Do 4pσ and 4fσ cross in PN²¹⁺?

An electron in ℝ³ has H = −½Δ − 15/r_A − 7/r_B in atomic units, with A and B fixed R apart. In ξ = (r_A+r_B)/R and η = (r_B−r_A)/R, the level 4pσ has axial angular momentum m = 0, 2 nodes in ξ and one node in η, and 4fσ has m = 0, no node in ξ and 3 nodes in η (the names are those of the united atom). Are their energies E(R) ever equal?

Bounds are rounded outwards (lower ones down, upper ones up). The column "apart by at least" and the percentage come from the printed bounds.

4pσ starts from charge 22's 4p as −121/8 − (847/8)R². 3sσ and 4pσ never cross, so at large R they end at −25/2 (n = 3 on A) and −225/32 (n = 4 on A), 4pσ with parabolic numbers n₁ = 2, n₂ = 1. There it is about −225/32 − 7/R + 14/(5R²).
4fσ starts from charge 22's 4f as −121/8 − (121/24)R². 1sσ, 2pσ, 3dσ and 4fσ never cross, so at large R they end at −225/2 (n = 1 on A), −225/8 (n = 2 on A), −49/2 (n = 1 on B) and −25/2 (n = 3 on A), 4fσ with parabolic numbers n₁ = 0, n₂ = 2. There it is about −25/2 − 7/R − 21/(5R²).
These series put 4pσ lower at small R and 4fσ lower at large R.

With E = −2p²/R², 2r_Ar_B(H−E) is the sum of X = −∂(ξ²−1)∂ + p²(ξ²−1) − 22Rξ on ξ > 1 and Y = −∂(1−η²)∂ + p²(1−η²) − 8Rη on |η| < 1. 4pσ pairs X's third eigenvalue α with Y's second β, and 4fσ the lowest with the fourth. As α + β grows with p and vanishes at the level, a level is above a trial energy exactly when its α + β > 0 there. On Laguerre and Legendre series, X and Y are diagonal plus a sum of squares. Dropping the squares beyond a cut gives exact floors under α and β, and zeroing the coefficients beyond it gives ceilings.
At R = 0.25 and p = 0.7, 4pσ has α ≤ −2.63 and β ≤ 2.54, so α + β ≤ −0.09; 4fσ has α ≥ −12.11 and β ≥ 12.28, so α + β ≥ 0.17. So 4pσ < −2(0.7/0.25)² < 4fσ.
At R = 0.4 and p = 1.1, 4pσ has α ≥ −3.0 and β ≥ 3.2, so α + β ≥ 0.2; 4fσ has α ≤ −13.4 and β ≤ 12.8, so α + β ≤ −0.6. So 4fσ < −2(1.1/0.4)² < 4pσ.
Hence they cross between 0.25 and 0.4. At 0.4, cuts at N Laguerre and L Legendre terms give:
N | L | 4fσ | 4pσ | apart by at least | time
4 | 5 | [−16.75, −16.08] | [−14.79, −14.78] | 1.29 | 9 ms
4 | 7 | [−16.12, −16.10] | [−14.79, −14.78] | 1.31 | 10 ms

Bisecting [0.25, 0.4], with cuts that enclose each level to 1/30 of their difference before rounding:
R | 4pσ | 4fσ | lower | N, L (each the larger of the two levels')
0.3 | [−15.52, −15.51] | [−15.63, −15.62] | 4fσ | 5, 7
0.28 | [−15.67, −15.66] | [−15.56, −15.55] | 4pσ | 5, 7
0.29 | [−15.5903, −15.5901] | [−15.5923, −15.5921] | 4fσ | 5, 8
0.285 | [−15.627, −15.625] | [−15.575, −15.574] | 4pσ | 5, 7
0.288 | [−15.605, −15.604] | [−15.586, −15.585] | 4pσ | 5, 7
0.289 | [−15.5974, −15.5972] | [−15.5888, −15.5886] | 4pσ | 5, 7
0.2895 | [−15.5938, −15.5937] | [−15.5905, −15.5903] | 4pσ | 5, 7
A crossing lies in [0.2895, 0.29], a range of 0.17%. The product RE falls as R grows, by the virial theorem, so the energy there is between 0.29×(−15.591)/0.2895 ≥ −15.618 and 0.2895×(−15.593)/0.29 ≤ −15.566, using long cuts for 4pσ's floor at 0.29 and its ceiling at 0.2895.

There, uncertified, 4pσ has kinetic energy 13.5, ⟨ξ⟩ = 3.02 and ⟨η⟩ = −0.25 in its eigenfunctions of X and Y, and 4fσ has 16.6, 4.21 and −0.05, so the slopes differ by 3.1/0.290 ≈ 11. Both have m = 0, yet the non-crossing rule fails, because α is a further conserved quantity: about −2.70 for 4pσ and −12.4 for 4fσ.

Since RE falls, on a stretch [x, y] the difference 4pσ − 4fσ is at least (y × 4pσ's floor at y − x × 4fσ's ceiling at x)/y:
on [0.63, 0.8], (0.63×18.3 − 0.8×12.5)/0.8 ≥ 1.91;
on [0.534, 0.63], (0.534×17.1 − 0.63×13.4)/0.63 ≥ 1.09;
on [0.472, 0.534], (0.472×16.6 − 0.534×13.9)/0.534 ≥ 0.772;
on [0.429, 0.472], (0.429×16.2 − 0.472×14.3)/0.472 ≥ 0.424;
on [0.4, 0.429], (0.4×16.1 − 0.429×14.6)/0.429 ≥ 0.411.
That excludes a crossing from 0.4 to 0.8.